²⁷Mg in the p1/2–s1/2–d5/2 shell model with a Gaussian force, spin 11/2

²⁷Mg is modelled as six protons and nine neutrons outside an inert ¹²C core, in the finite basis of the orbits 0p1/2, 1s1/2 and 0d5/2 at ε = 0, 3.1 and 3.9 MeV. They interact only through the force v exp(−r₁₂²/(0.6 b)²), for oscillator orbitals of length b, with v = −72, −48, 24 and 120 MeV in triplet-even, singlet-even, triplet-odd and singlet-odd states. Bound E, the lowest of the 22 levels with spin I = 11/2 and either parity.

Bounds are rounded outwards (lower ones down, upper ones up). Gaps come from the printed numbers.

Diagonal elements of the interaction V, in MeV:
p1/2–p1/2, J = 0, 1: −0.86, −1.55
p1/2–s1/2, J = 0, 1: −1.97, −0.83 (T = 0) and 0.29, −0.24 (T = 1)
p1/2–d5/2, J = 2, 3: −1.94, −1.37 (T = 0) and 0.20, −0.65 (T = 1)
s1/2–s1/2, J = 0, 1: −1.35, −2.02
s1/2–d5/2, J = 2, 3: −0.06, −1.43 (T = 0) and −0.50, 0.17 (T = 1)
d5/2–d5/2, J = 0…5: −1.52, −0.50, −0.29, −0.68, −0.13, −1.63
Between J = 0 pairs in p1/2, s1/2, d5/2, V ≈ [−0.86, −0.37, −1.20; −0.37, −1.35, −0.53; −1.20, −0.53, −1.52].

Average over all determinants of protons (p1/2)² (s1/2)² (d5/2)², neutrons (p1/2)² (s1/2)² (d5/2)⁵. Pair counts times means of the unrounded V, isospin 0 then 1, are 3·(−1.5502) + 3·(−0.8558) for p1/2–p1/2, 4·(−1.1148) + 12·(−0.1096) for p1/2–s1/2, 7·(−1.6058) + 21·(−0.2920) for p1/2–d5/2, 3·(−2.0197) + 3·(−1.3465) for s1/2–s1/2, 7·(−0.8602) + 21·(−0.1107) for s1/2–d5/2 and (35/6)·(−1.1536) + (91/6)·(−0.2748) for d5/2–d5/2. With Σε = 39.7, this centroid, taken without regard to spin, is −20.01.

H is the sum over 105 pairs of V + (ε₁ + ε₂)/14, whose lowest eigenvalues, with their (J, T), are at least −2.433 (1⁺, 0), −2.383 (0⁺, 1), −1.753 (0⁻, 0), −1.663 (2⁻, 0) and −1.426 (1⁺, 0). So E ≥ 105·(−2.433) ≥ −255.47. By Sasaki's bound one pair state holds at most (15 − 1)/2 = 7 pairs, so filling the multiplets gives E ≥ 21·(−2.433) + 21·(−2.383) + 7·(−1.753) + 35·(−1.663) + 21·(−1.426) ≥ −201.56.

Minimizing ⟨H⟩ over two-body density matrices that obey necessary conditions gives a lower bound. Coupled to good angular momentum, the matrix has 30 entries, with ⟨I²⟩ = 143/4 (which fixes the spin only on average) and ⟨T²⟩ ≥ 15/4. D, Q and G require ⟨O†O⟩ ≥ 0 for O = aa, a†a† and a†a, and T1 and T2 require ⟨O†O + OO†⟩ ≥ 0 for a†a†a† and a†a†a, in blocks labelled by the rank, parity and isospin of O. Where a row's optimum clearly violates a block not yet imposed, one is named. The last row gives up isospin averaging, to fix exactly Z = 6 valence protons.
conditions | blocks, largest size | E ≥ | gap | violated eigenvalue | time
D | 16, 3 | −201.73 | 6638% | G(1⁺, 0): −18 | 20 ms
DQ | 32, 3 | −28.37 | 288% | G(1⁺, 0): −1.3 | 40 ms
DG | 36, 3 | −27.69 | 263% | Q(3⁺, 0): −0.28 | 40 ms
DQG | 52, 3 | −23.44 | 107% | T2(3/2⁺, 1/2): −0.16 | 50 ms
+T1 | 75, 8 | −23.44 | 107% | T2(3/2⁺, 1/2): −0.16 | 90 ms
+T2 | 102, 24 | −22.12 | 59% | – | 0.3 s
+sharp Z | 110, 48 | −21.44 | 34% | – | 1 s
From above, diagonalization in the better parity sector (16 states, 40 ms) gives −20.51. So −21.44 ≤ E ≤ −20.51 MeV, with the lower bound from the +sharp Z row, whose own certificate isn't printed. Gaps to that upper bound are shares of 2.73 MeV, the depth of V's lowest eigenvalue.

In the trial state, the DQG certificate's squares make up its gap of 2.93 MeV (Q 57%, G 43%). Of its 20 G blocks, these matter most. Listed, from unrounded values, are the lowest eigenvalue at the DQ optimum, the MeV lost if the block is dropped, its squares' value in the trial state, and the main transitions in its leading square.
block | eigenvalue | loss | value | transitions
(3⁺, 0) | −0.29 | 1.4 | 1.01 | 68% d5/2→d5/2, 28% d5/2→s1/2, 4% s1/2→d5/2
(1⁺, 0) | −1.29 | 0.88 | 0.09 | 91% p1/2→p1/2, 9% s1/2→s1/2
(1⁻, 0) | −0.32 | 0.085 | 0.03 | 89% s1/2→p1/2, 11% p1/2→s1/2
(2⁻, 0) | −0.07 | 0.022 | 0.06 | 98% d5/2→p1/2

The orbits' occupations (uncertified), and the number of pairs in the fullest J = 0 isotriplet:
optimum | p1/2 | s1/2 | d5/2 | pairs
DQ | 3.84 | 2.28 | 8.88 | 6.11
DQG | 3.96 | 3.67 | 7.37 | 3.12
+T1 | 3.96 | 3.60 | 7.44 | 3.13
+T2 | 3.97 | 3.60 | 7.42 | 2.99
diagonalization | 3.99 | 3.88 | 7.14 | 2.98

The lowest level of each of these spins, with the same H, has these two lower bounds and upper bound:
I | DQG | +T2, proton number fixed exactly | E ≤
1/2 | −24.78 | −22.21 | −21.64
3/2 | −24.72 | −22.56 | −21.07
5/2 | −24.59 | −22.59 | −22.29
7/2 | −24.38 | −22.39 | −20.43
9/2 | −24.04 | −22.00 | −21.34
11/2 | −23.44 | −21.44 | −20.51
13/2 | −22.66 | −20.57 | −20.54
These figures can't order I = 3/2 or 7/2 against I = 5/2. Above the I = 5/2 level, I = 1/2 lies at 0.08 to 0.95, I = 9/2 lies at 0.29 to 1.25 and I = 13/2 lies at 1.72 to 2.05 MeV, and I = 11/2 lies above it too. A mixture of the I = 5/2 and 13/2 trial states has the same ⟨I²⟩ as I = 11/2 and an energy of at most −21.10, so no further positivity condition could lift that spin's bound above that energy.